Two bosons and an impurity in a one-dimensional trap

Two identical bosons A of mass 3 and an atom B of mass 1 move on a continuous line, each in a harmonic trap with ħ = ω = 1. Pairs repel by gδ(x − x′), with g(AA) = 10 and g(AB) = 10. E is the third level of odd parity of the internal motion, without the centre of mass's ½.

Bounds are rounded outwards (lower ones down, upper ones up). Gaps come from the printed numbers.

In mass-scaled coordinates this is a plane oscillator, where a pair of reduced mass μ makes a δ line of strength γ = g√μ: 10√(3/2) = 12.247 for AA and 10√(3/4) = 8.6603 for AB. Each ordering fills a wedge of angle φ, with cos²φ = (3/2) × (3/4)/3² = 1/8 (69.295°) for AAB and cos²φ = (3/4) × (3/4)/1² = 9/16 (41.410°) for ABA. Free levels are 2, 4, 4, 6, 6, 6, 8, 8, …, and hard cores on all three pairs give 1 + 360°/69.295° in AAB, so 4 ≤ E ≤ 6.196.

In the free states with (3, 0) and (1, 2) quanta along and across AA, √π V = 12.247 × [[1, 0], [0, 1/2]] + 2 × 8.6603 × [[0.1455, −0.1302], [−0.1302, 0.4521]] ≈ [[14.767, −2.255], [−2.255, 13.954]], with eigenvalues 12.069 and 16.652, so first order estimates 4 + 16.652/√π = 13.395, beyond even the hard-core value.

Weinstein weakens each line by letting it act on only n Hermite modes. With G their free resolvent, each negative eigenvalue of 1/γ + G(ε) is a level lifted above ε. Take ε = 4.92 and the mode x exp(−x²/2), which leaves 3.42 for the motion across. On one line G = Γ(−1.46)/2Γ(−0.96) = −0.04806. Between lines whose directions differ by θ, √π G = Σⱼ C(2j, j) 4⁻ʲ cos²ʲ⁻¹θ (cos²θ − 2j sin²θ)/(2j + 2 − ε):
AA and AB, θ = 69.295°: √(1/8) × [−1/2.92 + (13/16)/0.92 − (81/512)/1.08 − (205/8192)/3.08 − 0.00367/5.08 + …], so the whole series gives G = 0.07685
AB and the other AB, θ = 180° − 41.410°: −√(9/16) × [−1/2.92 + (5/32)/0.92 − (513/2048)/1.08 − 0.204/3.08 − 0.143/5.08 + …], so G = 0.22245.
On AA and the normalized sum of the AB modes (whose coupling to AA gains √2), 1/γ + G = [[0.08165 − 0.04806, 0.10868], [0.10868, 0.11547 − 0.04806 + 0.22245]], with eigenvalues −0.0063 and 0.330. Of three free levels under 4.92, two can stay, so E ≥ 4.92. At 4.97, [[0.064, 0.095], [0.095, 0.327]] lifts zero of three, too few.

Rayleigh–Ritz with polynomials in each wedge's polar coordinates gives upper bounds. Gaps are relative to the shift from 4, about 1.92.
n | trial functions | lower | upper | gap | time
1 | hard cores | 4.92 | 6.20 | 67% | 80 ms
2 | hard cores | 5.84 | 6.20 | 19% | 90 ms
4 | 40 | 5.9173 | 5.9221 | 0.25% | 0.11 s
8 | 84 | 5.9174555 | 5.9174585 | 0.00016% | 0.14 s
16 | 180 | 5.91745682 | 5.91745691 | 4.7×10⁻⁶% | 0.27 s
So 5.91745682 ≤ E ≤ 5.91745691. Eight modes give 4.796 without AA (whose trial ⟨V⟩ is 0.151) and 4.910 without AB (whose trial ⟨V⟩ is 0.116).

The same methods enclose the other low levels of this symmetry.
level | free | bounds (lower at n = 8) | all cores hard
lowest | 2 | [3.394148, 3.394234] | 1 + 180°/69.295° ≈ 3.598 in AAB
second | 4 | [5.35452, 5.35488] | 3 + 180°/69.295° ≈ 5.598 in AAB
fourth | 6 | [7.32093, 7.32189] | 5 + 180°/69.295° ≈ 7.598 in AAB
fifth | 6 | [7.884009, 7.884022] | 3 + 360°/69.295° ≈ 8.195 in AAB
sixth | 6 | [8.401647, 8.401699] | 1 + 540°/69.295° ≈ 8.793 in AAB

Scaling all couplings:
g(AA), g(AB) | lower at n = 16 | upper
1, 1 | 4.7218240 | 4.7218242
5, 5 | 5.6673895 | 5.6673897
20, 20 | 6.0541938 | 6.0541940
100, 100 | 6.1668052 | 6.1668054